Chiral two-photon Rabi model with a Stark term: fifth level of a sector

A doublet (σz = ±1, σ₊ = σ₋† = |↑⟩⟨↓|) couples to untruncated oscillators a and b. In units of a's quantum,
H = a†a + 0.5b†b + 0.5σz − 0.1σz a†a + 0.4(a²σ₊ + a†²σ₋) + 0.4(b†²σ₊ + b²σ₋).
Enclose the fifth-lowest eigenvalue E among the states that H connects to |0,0,↓⟩ (no quanta in a, none in b).

Bounds are rounded outwards (lower ones down, upper ones up). Gaps come from the printed numbers.

a²σ₊ annihilates |0,0,↓⟩, and b†²σ₊ and a†²σ₋ alternately generate |0,0,↓⟩, |0,2,↑⟩, |2,2,↓⟩, |2,4,↑⟩, |4,4,↓⟩, …. In this chain d(n) = ⟨n|H|n⟩ and β(n) = ⟨n−1|H|n⟩², counting sites from 0.
|2j,2j,↓⟩: d(2j) = 2j + 0.5(2j) − 0.5 + 0.1(2j) = 3.2j − 0.5, β(2j) = 0.16(2j)(2j−1).
|2j,2j+2,↑⟩: d(2j+1) = 2j + 0.5(2j+2) + 0.5 − 0.1(2j) = 2.8j + 1.5, β(2j+1) = 0.16(2j+2)(2j+1).
Thus d = −0.5, 1.5, 2.7, 4.3, 5.9, 7.1, 9.1, 9.9, … and β = 0, 0.32, 0.32, 1.92, 1.92, 4.8, 4.8, 8.96, ….

For any weight q > 0, a link can lower the energy by at most qψ(n)² + (β/q)ψ(n−1)², by a completed square. So H ≥ diag R, with R(n) = d(n) − q(n) − β(n+1)/q(n+1) and q(0) = 0. For the tail, q(2j) = 0.4(2j) and q(2j+1) = 0.4(2j+2) give
R(2j) = 3.2j − 0.5 − 0.4(2j) − 0.4(2j+1) = 1.6j − 0.9,
R(2j+1) = 2.8j + 1.5 − 0.4(2j+2) − 0.4(2j+1) = 1.2j + 0.3.
Beyond site 14, R(n) ≥ R(15) = 8.7 ≥ x = 4.877, so there the pivots of H − x, eliminated inwards by p(n) = d(n) − x − β(n+1)/p(n+1), are at least q(n). From q(15) = 6.4, rounding down:
p(14): 17.023 − 38.4/6.4 → 11.023
p(13): 13.423 − 29.12/11.023 → 10.781
p(12): 13.823 − 29.12/10.781 → 11.121
p(11): 10.623 − 21.12/11.121 → 8.723
p(10): 10.623 − 21.12/8.723 → 8.201
p(9): 7.823 − 14.4/8.201 → 6.067
p(8): 7.423 − 14.4/6.067 → 5.049
p(7): 5.023 − 8.96/5.049 → 3.248
p(6): 4.223 − 8.96/3.248 → 1.464
p(5): 2.223 − 4.8/1.464 → −1.056
p(4): 1.023 + 4.8/1.056 → 5.568
p(3): −0.577 − 1.92/5.568 → −0.922
p(2): −2.177 + 1.92/0.922 → −0.095
p(1): −3.377 + 0.32/0.095 → −0.009
p(0): −5.377 + 0.32/0.009 → 30.178
With four negative pivots, Sylvester's law of inertia allows at most four levels below x, so E ≥ 4.877.

Cutting the chain after site 14 can only raise each level (Ritz). At x = 4.879, rounding up:
p(14): 17.021 → 17.021
p(13): 13.421 − 29.12/17.021 → 11.711
p(12): 13.821 − 29.12/11.711 → 11.335
p(11): 10.621 − 21.12/11.335 → 8.758
p(10): 10.621 − 21.12/8.758 → 8.21
p(9): 7.821 − 14.4/8.21 → 6.068
p(8): 7.421 − 14.4/6.068 → 5.048
p(7): 5.021 − 8.96/5.048 → 3.247
p(6): 4.221 − 8.96/3.247 → 1.462
p(5): 2.221 − 4.8/1.462 → −1.062
p(4): 1.021 + 4.8/1.062 → 5.541
p(3): −0.579 − 1.92/5.541 → −0.925
p(2): −2.179 + 1.92/0.925 → −0.103
p(1): −3.379 + 0.32/0.103 → −0.272
p(0): −5.379 + 0.32/0.272 → −4.202
Five are negative, so E < 4.879.

Likewise, with more digits and enough sites to converge, for levels 1 to 6:
level | uncoupled | lower | upper
1 | −0.5 | −0.6563 | −0.6562
2 | 1.5 | 1.2350 | 1.2351
3 | 2.7 | 2.0914 | 2.0915
4 | 4.3 | 3.4532 | 3.4533
5 | 5.9 | 4.8775 | 4.8776
6 | 7.1 | 5.9034 | 5.9035
Levels 2 and 3 stay at least 0.856 apart.

Levels 4 to 6 have the mean spacing D ≈ 1.23. Each row is a separate certificate, whose pivots keep more digits than the worked ones.
last site kept | lower (pivots) | upper (chain cut there) | gap/D | time
4 | 2.70 (tail) | 6.84 | 3.4 | 4 ms
6 | 3.90 (tail) | 5.30 | 1.1 | 4 ms
8 | 4.77 | 4.97 | 0.16 | 3 ms
11 | 4.8719 | 4.8795 | 0.0062 | 3 ms
15 | 4.877549 | 4.877560 | 8.9e-6 | 4 ms
18 | 4.877557189 | 4.877557222 | 2.7e-8 | 5 ms
(tail): set by the least R further out.

The uncertified eigenvector's largest weights are 32% on |2,4,↑⟩, 19% on |6,6,↓⟩ and 16% on |6,8,↑⟩, with ⟨a†a⟩ ≈ 4.12, ⟨b†b⟩ ≈ 5.30 and ⟨σz⟩ ≈ 0.179.